Sharing the kinetic energy among the terms of the potential 0.5 ln r + 0.5r + r⁴

In the continuum in three dimensions, H = −∇² + V(r) (ħ = 1, mass ½), with V(r) = 0.5 ln r + 0.5r + r⁴. Bound the lowest level E for ℓ = 1, ℓ = 3 and ℓ = 5 by splitting H into three one-term problems. Errors, in brackets, are relative to the kinetic energy.

Bounds are rounded outwards (lower ones down, upper ones up), and the scaled levels ε are rounded down. Errors come from the printed numbers.

Give each term a share x of T = −∇². The lowest level of a sum is at least the sum of the lowest levels, which by scaling are 0.5[ε − ½ ln(0.5/x)] for 0.5 ln r, 0.5^(2/3) x^(1/3) ε for 0.5r and x^(2/3) ε for r⁴. Each ε is the level for coefficients of unit size. It depends on λ, where the centrifugal term is (λ² − ¼)/r². Validated node counts bound ε from below. The best shares make ⟨T⟩ equal in the pieces' own ground states. Next, λ²/r² can have its own shares y, so that a piece's kinetic part is proportional to x(−d²/dr² − 1/(4r²)) + yλ²/r², and its own λ is λ√(y/x). The best y make the pieces agree on ⟨1/r²⟩ too. Moments are uncertified, as is a piece's slack, which is its energy in the true state minus its lowest level. Errors are measured from the middle of the true level's interval.

For ℓ = 1, λ = 1.5, and the true level has 7.67531 < E < 7.67532, ⟨T⟩ ≈ 4.92 and ⟨1/r²⟩ ≈ 1.24. With ε = 1.64114, 3.36125 and 7.10844, equal shares give 0.719 + 1.468 + 3.417, or E ≥ 5.60 (42%), and ⟨T⟩ ≈ 0.750, 1.47 and 6.83. Shares 0.0508, 0.0544 and 0.8948 give 0.2489 + 0.8023 + 6.6007, or E ≥ 7.651 (0.49%), with ⟨T⟩ ≈ 4.92, 4.92 and 4.92, and ⟨1/r²⟩ ≈ 1.48, 1.38 and 1.22. With both kinds of share:
term | x | y | own λ | ε | level | ⟨1/r²⟩ | share of slack
0.5 ln r | 0.027 | 0.0687 | 2.3927 | 1.97937 | 0.25999 | 1.24 | 56%
0.5r | 0.04 | 0.0662 | 1.9297 | 3.75504 | 0.80900 | 1.25 | 37%
r⁴ | 0.933 | 0.8651 | 1.4444 | 6.91234 | 6.60003 | 1.25 | 7%
This sums to E ≥ 7.6690 (0.13%), so y removes 74% of the error. The radial function r exp(−½(r/b)²) has ⟨H⟩ ≈ 2.5/b² + 0.175789 + 0.5 ln b + 0.752253b + 8.75b⁴. At b = 0.71 that is 4.9593 + 0.0045 + 0.5341 + 2.2235, so E ≤ 7.722 (0.95%). The radial function r exp(−½(r/b)^2.3) has ⟨H⟩ ≈ 3.281106/b² + 0.115052 + 0.5 ln b + 0.662237b + 4.95635b⁴. At b = 0.816 that is 4.92765 + 0.01338 + 0.54039 + 2.19747, so E ≤ 7.6789 (0.073%).

For ℓ = 3, λ = 3.5, and the true level has 15.77090 < E < 15.77091, ⟨T⟩ ≈ 10.2 and ⟨1/r²⟩ ≈ 0.620. With ε = 2.28414, 5.05092 and 14.9234, equal shares give 1.04 + 2.21 + 7.17, or E ≥ 10.4 (53%), and ⟨T⟩ ≈ 0.750, 2.21 and 14.3. Shares 0.0246, 0.0338 and 0.9416 give 0.3891 + 1.0288 + 14.3366, or E ≥ 15.754 (0.17%), with ⟨T⟩ ≈ 10.2, 10.1 and 10.2, and ⟨1/r²⟩ ≈ 0.689, 0.663 and 0.617. With both kinds of share:
term | x | y | own λ | ε | level | ⟨1/r²⟩
0.5 ln r | 0.011 | 0.0292 | 5.7025 | 2.7047 | 0.39817 | 0.621
0.5r | 0.021 | 0.0384 | 4.7329 | 5.96071 | 1.03598 | 0.620
r⁴ | 0.968 | 0.9324 | 3.4350 | 14.6488 | 14.33460 | 0.621
This sums to E ≥ 15.7687 (0.022%), so y removes 87% of the error. The radial function r³ exp(−½(r/b)^2.4) has ⟨H⟩ ≈ 6.897402/b² + 0.246362 + 0.5 ln b + 0.839483b + 10.35466b⁴. At b = 0.824 that is 10.15854 + 0.14957 + 0.69173 + 4.77359, so E ≤ 15.7735 (0.025%).

For ℓ = 5, λ = 5.5, and the true level has 24.96656 < E < 24.96657, ⟨T⟩ ≈ 16.2 and ⟨1/r²⟩ ≈ 0.440. With ε = 2.67263, 6.49301 and 23.9406, equal shares give 1.23 + 2.84 + 11.51, or E ≥ 15.5 (58%), and ⟨T⟩ ≈ 0.750, 2.84 and 23.0. Shares 0.0155, 0.0245 and 0.96 give 0.4679 + 1.1880 + 23.2979, or E ≥ 24.953 (0.084%), with ⟨T⟩ ≈ 16.1, 16.2 and 16.2, and ⟨1/r²⟩ ≈ 0.472, 0.461 and 0.439. With both kinds of share:
term | x | y | own λ | ε | level | ⟨1/r²⟩
0.5 ln r | 0.0062 | 0.0175 | 9.2403 | 3.14402 | 0.47450 | 0.439
0.5r | 0.014 | 0.0268 | 7.6097 | 7.85732 | 1.19297 | 0.440
r⁴ | 0.9798 | 0.9557 | 5.4319 | 23.6171 | 23.29798 | 0.440
This sums to E ≥ 24.9654 (0.0072%), so y removes 91% of the error. The radial function r⁵ exp(−½(r/b)^2.4) has ⟨H⟩ ≈ 10.51641/b² + 0.332155 + 0.5 ln b + 0.988352b + 18.3861b⁴. At b = 0.806 that is 16.18816 + 0.22432 + 0.79661 + 7.75943, so E ≤ 24.9686 (0.013%).